A one-dimensional cluster A₂B with contact forces

The real line holds two bosons A of mass 1 and one particle B of mass 1. H = Σpᵢ²/2mᵢ + Σgᵢⱼδ(xᵢ − xⱼ) over three pairs (ħ = 1), where g(AA) = −1 and g(AB) = −2. Is A₂B stable, and where is the bottom E of its spectrum?

Decimal bounds, including those on the margin of stability, are rounded outwards (lower ones down, upper ones up). Percentages come from the printed bounds.

A pair of reduced mass μ has the cusp exp(−κ|x|), with κ = −μg: κ(AA) = 1 × 1/2 = 1/2 and κ(AB) = 2 × 1/2 = 1. So A₂ is bound at −½ × 1/2 × 1 = −1/4 and AB is bound at −½ × 1 × 2 = −1.

Hall–Post: the internal kinetic energy is the sum of the pairs' relative ones with weights (mᵢ + mⱼ)/3, and each weight divides that pair's energy. That gives E ≥ −(1/4)/(2/3) − 2 × 1/(2/3) = −27/8 = −3.3750.

Barta: E is at least the least Hψ/ψ of any positive ψ. The product ψ of the three cusps cancels every δ, and decays in each gap at the rate a = Σκ of the pairs spanning it. With vᵢ = −∂ᵢ ln ψ/mᵢ, the two orderings up to reflection have
ordering | a | v | Hψ/ψ = −Σ½mv² | probability
AAB | 3/2, 2 | −3/2, −1/2, 2 | −9/8 − 1/8 − 2 = −13/4 | 3/5
ABA | 3/2, 3/2 | −3/2, 0, 3/2 | −9/8 − 9/8 = −9/4 | 2/5
The least value, in AAB, proves E ≥ −13/4 = −3.2500. The probabilities go as 1/Πa, halved for ABA with no separate mirror image, and averaging gives E ≤ −57/20 = −2.8500.

The v need not be a gradient. Squaring ∂ᵢ + mᵢvᵢ proves E ≥ −max Σ½mv² whenever the separation speeds of two neighbours, before and after their exchange, add up to at least −2g: 2 for AA and 4 for AB. The optimum rounds to this, with v reversed and negated in mirror images.
ordering | v | Σ½mv²
AAB | −1.44, −0.44, 1.87 | 2.88205
ABA | −1.69, 0, 1.69 | 2.8561
In AAB, for instance, AA has 2 × 1 = 2 and AB has 2.31 + 1.69 = 4 with ABA. Hence E ≥ −2.88205.

For an upper bound, let the rate in a gap depend freely on the two groups that it separates: a = 1.6 for A–AB and 1.9 for B–A₂.
ordering | probability | v | Σ½mv² | contacts Σga
AAB | 0.6275 | −1.6, −0.3, 1.9 | 3.130 | −1.6 − 3.8 = −5.4
ABA | 0.3725 | −1.6, 0, 1.6 | 2.560 | −3.2 − 3.2 = −6.4
The unrounded entries give E ≤ −2.8549, and sums of 3, 8 and 24 such functions, with identical particles told apart and then symmetrized, give −2.8622, −2.8634 and −2.8636 (0.48 s).

Against E ≤ −2.8636, relative gaps are 18% for Hall–Post, 13% for Barta and 0.32% for the unrounded v, whose bound is −2.8728 (6 ms). Uncertified, the optimum's multipliers (and the trial state) give probability 0.644 (0.627) to AAB and 0.356 (0.373) to ABA, while ⟨δ⟩ is 0.92 (0.95) for AA and 1.21 (1.20) for AB.

Thresholds are −1 for A + AB and −1/4 for B + A₂. So A₂B is stable, by at least 1.8636 and at most 1.8728, against A + AB.